A vacancy with 9 nuclei, in a field

An electron spin 1/2 has H = 300 Sᶻ + Σ A S·I (model values, MHz) with 3 × ¹⁴N (I = 1, A = 24), 3 × ¹⁴N (I = 1, A = 10) and 3 × ¹⁴N (I = 1, A = 8). Bound the lowest energy E at M = Sᶻ + Σ Iᶻ = −11/2, 1/2 and 13/2.

Bounds are rounded outwards (lower ones down, upper ones up), and the pieces' minima and the coefficients in Hψ/ψ are rounded down. Gains and percentages come from the printed bounds.

A star of bonds has no sign problem, so by Perron–Frobenius each group's total spin K is maximal in the lowest state, K = (3, 3, 3). Give each a piece A S·K + βSᶻ − μm, with m = Sᶻ + Kᶻ. These sum to H − μM if Σβ = 300 + 2μ, and then E ≥ μM + the sum of their minima. Their lower Breit–Rabi levels are −A/4 − μm − ½√(A²(K+½)² + 2Aβm + β²), or AK/2 ± β/2 − μm in the stretched states m = ±(K+½). With μ = 0, β = (172, 71, 57) gives E ≥ −125.667 − 52.038 − 41.728 = −219.433 at every M.

Barta's bound is E ≥ min Hψ/ψ for any ψ > 0, with the off-diagonal elements made negative. View a group as 2K qubits with n up, and take ψ = Π zⁿ. To the diagonal energy, flip-flops add −Σ|A|z(2K − n)/2 with the electron up, and −Σ|A|n/(2z) with it down.

M = −11/2. The basis state Sᶻ = −1/2, Kᶻ = (1, −3, −3) gives E ≤ −(300 + 24×1 − 10×3 − 8×3)/2 = −135. With μ = −11 the minima are:
  A = 24, β = 207, at m = 1/2: −6 + 5.5 − ½√(84² + 4968 + 207²) ≥ −117.625
  A = 10, β = 44, at m = −7/2 (stretched): 15 − 22 − 38.5 ≥ −45.500
  A = 8, β = 27, at m = −7/2 (stretched): 12 − 13.5 − 38.5 ≥ −40.000
So E ≥ −117.625 − 45.500 − 40.000 + 60.5 = −142.625. With z = (3.2, 0.47, 0.34), Hψ/ψ is at least:
  electron up, Σn = 3: −165.66 + 50.4n₁ + 7.35n₂ + 5.36n₃, least at (0, 0, 3): −149.58
  electron down, Σn = 4: −87 − 15.75n₁ − 15.639n₂ − 15.765n₃, least at (0, 0, 4): −150.06
So E ≥ −150.06 by Barta. Diagonalizing 25 states certifies [−142.4563, −142.4562], with ⟨Kᶻ⟩ ≈ (0.82, −2.90, −2.95).

M = 1/2. The basis state Sᶻ = −1/2, Kᶻ = (3, 1, −3) gives E ≤ −(300 + 24×3 + 10×1 − 8×3)/2 = −179. With μ = −5 the minima are:
  A = 24, β = 109, at m = 5/2: −6 + 12.5 − ½√(84² + 13080 + 109²) ≥ −82.967
  A = 10, β = 104, at m = −1/2: −2.5 − 2.5 − ½√(35² − 1040 + 104²) ≥ −57.443
  A = 8, β = 77, at m = −5/2: −2 − 12.5 − ½√(28² − 3080 + 77²) ≥ −44.638
So E ≥ −82.967 − 57.443 − 44.638 − 2.5 = −187.548. With z = (3.69, 4.26, 1.84), Hψ/ψ is at least:
  electron up, Σn = 9: −350.64 + 56.28n₁ + 26.3n₂ + 11.36n₃, least at (0, 3, 6): −203.58
  electron down, Σn = 10: −87 − 15.253n₁ − 6.174n₂ − 6.174n₃, least at (6, 4, 0): −203.214
So E ≥ −203.58 by Barta. Diagonalizing 73 states certifies [−183.361, −183.360], with ⟨Kᶻ⟩ ≈ (2.84, 0.48, −2.34).

M = 13/2. The basis state Sᶻ = −1/2, Kᶻ = (3, 3, 1) gives E ≤ −(300 + 24×3 + 10×3 + 8×1)/2 = −205. With μ = −3.55 the minima are:
  A = 24, β = 141, at m = 5/2: −6 + 8.875 − ½√(84² + 16920 + 141²) ≥ −101.836
  A = 10, β = 61, at m = 5/2: −2.5 + 8.875 − ½√(35² + 3050 + 61²) ≥ −38.336
  A = 8, β = 90.9, at m = 3/2: −2 + 5.325 − ½√(28² + 2181.6 + 90.9²) ≥ −49.658
So E ≥ −101.836 − 38.336 − 49.658 − 23.075 = −212.905. With z = (10.8, 27.4, 34.5), Hψ/ψ is at least:
  electron up, Σn = 15: −2340.6 + 141.6n₁ + 142n₂ + 142n₃, least at (6, 6, 3): −213
  electron down, Σn = 16: −87 − 13.112n₁ − 5.183n₂ − 4.116n₃, least at (6, 6, 4): −213.234
So E ≥ −213.234 by Barta. Diagonalizing 16 states certifies [−208.3934, −208.3933], with ⟨Kᶻ⟩ ≈ (2.96, 2.74, 1.29).

Each bound's distance from the upper end of E's enclosure, relative to that end's gain below the basis state. The last two bounds optimize a log ψ that is quadratic in the n's:
M | gain | pieces | Barta | quadratic, lower | quadratic, upper
−11/2 | 7.4562 | 2.3% | 102% | −142.4597 (0.047%) | −142.4561 (<0.01%)
1/2 | 4.36 | 96.1% | 464% | −185.09 (40%) | −183.313 (1.1%)
13/2 | 3.3933 | 133% | 143% | −208.75 (11%) | −208.3846 (0.26%)